Lower bounds from spin-reflection positivity for cyclooctatetraene in the Pariser–Parr–Pople model

The molecule is C₈H₈, with the SMILES C1=CC=CC=CC=C1. Its eight carbons, numbered in that order, have one π orbital each, and the eight bonds are 1–2–…–8 and 1–8. The Hamiltonian is H = −t Σ hᵢⱼ + U Σ nᵢ↑nᵢ↓ + Σ Vᵢⱼ(nᵢ − 1)(nⱼ − 1), where hᵢⱼ = Σσ (c†ᵢσ cⱼσ + h.c.) hops along a bond. Here t = 2.4 eV and U = 11.26 eV. The geometry is idealized as flat, with bonds of 1.4 Å and regular rings. The last sum has each pair of atoms once. At r Å apart, Vᵢⱼ is Ohno's form U/√(1 + (Ur/14.4)²) rounded to 0.01 eV, which at the shortest distances gives 7.59 eV at 1.40 Å, 4.99 eV at 2.59 Å and 3.98 eV at 3.38 Å.

E(M) is the lowest energy of this finite lattice model with eight π electrons and Sᶻ = M, that is, with total spin at least M. We certify these energies and the spin gap.

Bounds are rounded outwards (lower ones down, upper ones up, after a tiny safety margin that can shift even round values), unless marked ≈. Differences and percentages come from the printed numbers, and errors marked < are rounded up.

Atoms 1, 3, 5 and 7 form one sublattice, against four in the other, and we start from half the difference, M = 0. Exchange particles and holes for the down spins, with a sign on one sublattice. A state becomes a 70×70 matrix W, indexed by the occupations a of four up electrons and b of four down holes. H acts as L(W) = TW + WT + D∘W, where T is the spinless hopping, ∘ multiplies entries, and D(a, b) = ½Σᵢⱼ Vᵢⱼ(aᵢ − bᵢ)(aⱼ − bⱼ) with Vᵢᵢ = 11.26 eV. Moving one electron from atom 1 to 2 costs D = 11.26 − 7.59 = 3.67 eV. The matrix V has no eigenvalue below 1.81 eV, so the cross term −a·Vb is minus a Gram matrix.

Replacing a Hermitian W by |W| can't raise that term and changes no other, so some lowest state has W₀ ⪰ 0 (Lieb). If W ≻ 0 and L(W) ⪰ eW, then E(0) tr(W₀W) = tr(W₀L(W)) ≥ e tr(W₀W). This matrix form of Barta's bound needs only 70×70 factorizations for 4,900 amplitudes. The Hückel levels are ±4.800, ±3.394 (twice) and 0 (twice) eV. W = 1 has L(W) = 2T, so the lowest four give e ≈ 2×(−11.588) = −23.176 eV. The best determinant found gives −15.79901 eV and a converged Lanczos vector −16.77804 eV. Errors below are measured from the latter, as shares of the correlation energy between the two, 0.97903 eV.

The matrix exp(−βT) is a projected spin-density-wave state, and multiplying its entries by exp(−gD), a Jastrow factor, keeps it positive (β and g are in 1/eV). With tr W² = 1 and δ = 10⁻⁷ added to the diagonal, the largest e and the Rayleigh quotient bracket E(0) (a dash is below −100):

β | g = 0 | g = 0.02 | g = 0.05 | g = 0.07 | g = 0.1
0.3 | [−22.2, −15.89] | [−18.4, −15.7] | [−17.9, −15.3] | [−18.1, −14.9] | [−18.5, −14.2]
0.5 | [–, −16.12] | [−54, −16.40] | [−20.4, −16.56] | [−17.40, −16.51] | [−17.62, −16.24]
0.7 | [–, −15.6] | [−96, −16.17] | [−31, −16.60] | [−19.5, −16.712] | [−17.8, −16.63]
1.5 | [–, −15.0] | [–, −15.7] | [−52, −16.39] | [−39, −16.63] | [−29, −16.726]
3 | [–, −15.0] | [–, −15.6] | [−54, −16.37] | [−40, −16.62] | [−30, −16.724]
10 | [–, −15.0] | [–, −15.6] | [−54, −16.37] | [−40, −16.62] | [−30, −16.724]

The best lower bound here, at β = 0.5 and g = 0.07, errs by 64%, and the best upper bound, at β = 1.5 and g = 0.1, by 5.3%. The latter state's own lower bound is worse than that of W = 1. Lanczos vectors grown from W = 1 needn't be positive, so δ is tuned for their lower bounds.

steps | least eigenvalue of W | δ | E(0) ≥ | error | E(0) ≤ | error
4 | −0.02 | 0.1 | −18.38 | 164% | −15.431 | 138%
8 | −0.002 | 0.03 | −17.07 | 30% | −16.762 | 1.6%
12 | 2×10⁻⁴ | 0.003 | −16.821 | 4.4% | −16.77787 | 0.017%
16 | 2×10⁻⁴ | 10⁻⁴ | −16.7803 | 0.23% | −16.77804 | <0.002%

After 37 Lanczos steps, W's eigenvalues begin 0.672, 0.672, 0.126, 0.126 and 0.126. With δ = 10⁻⁷ it proves −16.77805 ≤ E(0) ≤ −16.77804 eV, in 0.03 s. Other sectors go the same way.

M | size of W | free electrons | E(M) ≥ | E(M) ≤ | E(M) − E(M − 1)
0 | 70 | −23.176 | −16.7781 | −16.7780 | –
1 | 56 | −23.176 | −16.3264 | −16.3263 | [0.4516, 0.4518]
2 | 28 | −16.388 | −11.5199 | −11.5198 | [4.8064, 4.8066]
3 | 8 | −9.600 | −6.1289 | −6.1288 | [5.3909, 5.3911]
4 | 1 | 0.000 | 0.0000 | 0.0000 | [6.1288, 6.1289]

So the ground state is a singlet, and the lowest state of higher spin is 0.4516 to 0.4518 eV above it, against 0.000 eV for free electrons.